One electron on the bare nuclei of C₂H₄O₃Si (SMILES O=C(O)C(=O)[SiH3])

The 10 nuclei of C₂H₄O₃Si are fixed by this idealized Z-matrix, in bohr and degrees:
O1
C2 O1 2.3
O3 C2 2.55 O1 122
C4 C2 2.9 O1 125 O3 180
O5 C4 2.3 C2 123 O1 180
Si6 C4 3.5 C2 117 O1 0
H7 O3 1.85 C2 106 O1 0
H8 Si6 2.8 C4 113 C2 180
H9 Si6 2.8 C4 112 C2 60
H10 Si6 2.8 C4 112 C2 −60
One nonrelativistic electron in ℝ³ has H = −½Δ − Σ Zᵢ/rᵢ in atomic units. We enclose the deepest levels of this ion, C₂H₄O₃Si⁵³⁺.

Bounds are rounded outwards (lower ones down, upper ones up). Percentages come from the printed numbers.

Near a nucleus Z, the other 9 attract by Φ + U₁ + U₂ + …, where the multipole Uₗ has the angular mean square (Mₗrˡ)²/(2l+1), so M₁ is the field. Its 1s level should be near e = −Z²/2 − Φ. Distances are shown rounded, but all sums use them unrounded.
O1: Φ = 6/2.3 + 8/4.24 + 6/4.62 + 8/6.67 + 14/5.94 + 1/4.28 + 1/8.66 + 2×1/6.24 ≈ 10.019, so e ≈ −42.019. The fields, 1.1 from C2, 0.44 from O3, 0.40 from Si6, 0.28 from C4 and 5 more, combine to M₁ = 2.15; M₂ = 0.602 and M₃ = 0.224.
O3: Φ = 8/4.24 + 6/2.55 + 6/4.55 + 8/5.17 + 14/7.74 + 1/1.85 + 1/9.81 + 2×1/8.77 ≈ 9.784, so e ≈ −41.784. The fields, 0.92 from C2, 0.44 from O1, 0.30 from O5, 0.29 from H7 and 5 more, combine to M₁ = 1.86; M₂ = 0.482 and M₃ = 0.192.
O5: Φ = 8/6.67 + 6/4.58 + 8/5.17 + 6/2.3 + 14/5.06 + 1/6.99 + 1/5.77 + 2×1/6.95 ≈ 10.039, so e ≈ −42.039. The fields, 1.1 from C4, 0.55 from Si6, 0.30 from O3, 0.29 from C2 and 5 more, combine to M₁ = 2.18; M₂ = 0.600 and M₃ = 0.218.
Si6: Φ = 8/5.94 + 6/5.47 + 8/7.74 + 6/3.5 + 8/5.06 + 1/9.004 + 3×1/2.8 ≈ 7.956, so e ≈ −105.956. The fields, 0.49 from C4, 0.31 from O5, 0.23 from O1, 0.20 from C2 and 5 more, combine to M₁ = 1.11; M₂ = 0.198 and M₃ = 0.076.

Cutting space into disjoint balls and their exterior, with Neumann conditions, lowers every level. For a nucleus alone in a ball of radius d, the slopes of hydrogen's regular s and p solutions at Zd give floors, in units of Z²: Si (d = 1) has its first two levels above −0.501×196 and −0.127×196; O (d = 0.7) has its first two levels above −0.503×64 and −0.181×64; C (d = 0.7) has no level under −0.522×36; H (d = 0.6) has no level under −2.557. In C2's ball the others attract by at most Σ Z/(distance − 0.7) ≈ 8/1.6 + 8/1.85 + 6/2.2 + 8/3.88 + 14/4.77 + 1/2.84 + 1/7.15 + 2×1/5.71, which rounds up to 17.9. The exterior's potential is harmonic, so it is lowest on some ball's surface. For each ball, here are that attraction, the floors under its first two levels, and the floor under the potential on its surface.
ball | others | first | second | surface
O1, O5 | 12.4 | −44.6 | −24.0 | −23.9
C2 | 17.9 | −36.7 | – | −26.5
O3 | 12.1 | −44.3 | −23.7 | −23.6
C4 | 17.7 | −36.5 | – | −26.3
Si6 | 10.4 | −108.6 | −35.3 | −24.4
H7 (the worst H) | 15.0 | −17.6 | – | −16.7
So at most 4 levels lie under ρ = −36.7, set by C2's first level, and the ground energy is at least −108.6, against −1458 for the united atom. The balls tried give no ρ a full hartree above the 1s levels of C, so those aren't enclosed.

With that count, Temple's lower bound lies about σ²/(−36.7 − e) under the energy of a trial function with variance σ². A plain 1s has σ² ≈ M₁²/Z² + 9M₂²/2Z⁴ + 45M₃²/Z⁶. The factor 1 + Σ Uₗ(1/(lZ²) + r/((l+1)Z)), over l ≤ L, cancels those multipoles and gains about 9M₁²/4Z⁴ + 15M₂²/2Z⁶ + 525M₃²/8Z⁸.
O1: σ² ≈ 2.15²/64 + 0.602²/910 + 0.224²/5825 ≈ 0.073, and with every remainder bounded it is at most 0.073, costing 0.073/5.32 = 0.014. Polarizing gains 0.0025 + 1.0×10⁻⁵ + 2.0×10⁻⁷, and leaves σ² ≤ 0.00064, 6.6×10⁻⁵, 5.2×10⁻⁵ for L = 1, 2, 3.
O3: σ² ≈ 1.86²/64 + 0.482²/910 + 0.192²/5825 ≈ 0.054, and with every remainder bounded it is at most 0.055, costing 0.055/5.08 = 0.011. Polarizing gains 0.0019 + 6.6×10⁻⁶ + 1.4×10⁻⁷, and leaves σ² ≤ 0.00039, 3.8×10⁻⁵, 3.0×10⁻⁵ for L = 1, 2, 3.
O5: σ² ≈ 2.18²/64 + 0.600²/910 + 0.218²/5825 ≈ 0.075, and with every remainder bounded it is at most 0.075, costing 0.075/5.34 = 0.014. Polarizing gains 0.0026 + 1.0×10⁻⁵ + 1.9×10⁻⁷, and leaves σ² ≤ 0.00065, 6.8×10⁻⁵, 5.5×10⁻⁵ for L = 1, 2, 3.
Si6: σ² ≈ 1.11²/196 + 0.198²/8537 + 0.076²/167323 ≈ 0.0063, and with every remainder bounded it is at most 0.0063, costing 0.0063/69.3 = 9.1×10⁻⁵. Polarizing gains 7.2×10⁻⁵ + 3.9×10⁻⁸ + 2.6×10⁻¹⁰, and leaves σ² ≤ 5.2×10⁻⁶, 7.5×10⁻⁸, 3.8×10⁻⁸ for L = 1, 2, 3.

Lehmann's method treats the 4 functions together: if (H−λ)(H−ρ) is negative on the span of m of them, m levels lie between λ and ρ. Terms between sites are bounded by Cauchy–Schwarz. This and Ritz's upper bounds take 0.4 s of interval arithmetic. The table has each level's enclosure without polarization, its widths before rounding as L grows, and the best enclosure.
level | near | L=0 | widths at L=1, 2, 3 | best | width/Φ
1 | Si6 | [−105.956411, −105.956320] | 8×10⁻⁸, 1×10⁻⁹, 5×10⁻¹⁰ | [−105.956392146, −105.956392144] | 3×10⁻⁸%
2 | O5 | [−42.053, −42.038] | 0.0001, 1×10⁻⁵, 9×10⁻⁶ | [−42.041274, −42.041264] | 0.0001%
3 | O1 | [−42.033, −42.018] | 0.0001, 1×10⁻⁵, 9×10⁻⁶ | [−42.021546, −42.021536] | 0.0001%
4 | O3 | [−41.795, −41.784] | 8×10⁻⁵, 7×10⁻⁶, 5×10⁻⁶ | [−41.785954, −41.785947] | 7×10⁻⁵%

The O levels spread over at least 0.255, from O5 up to O3. To more digits O5's e is in [−42.0386245, −42.0386244], so level 2 lies between 0.00263 and 0.00265 below it. The balls' −108.6 was 2.5% too low.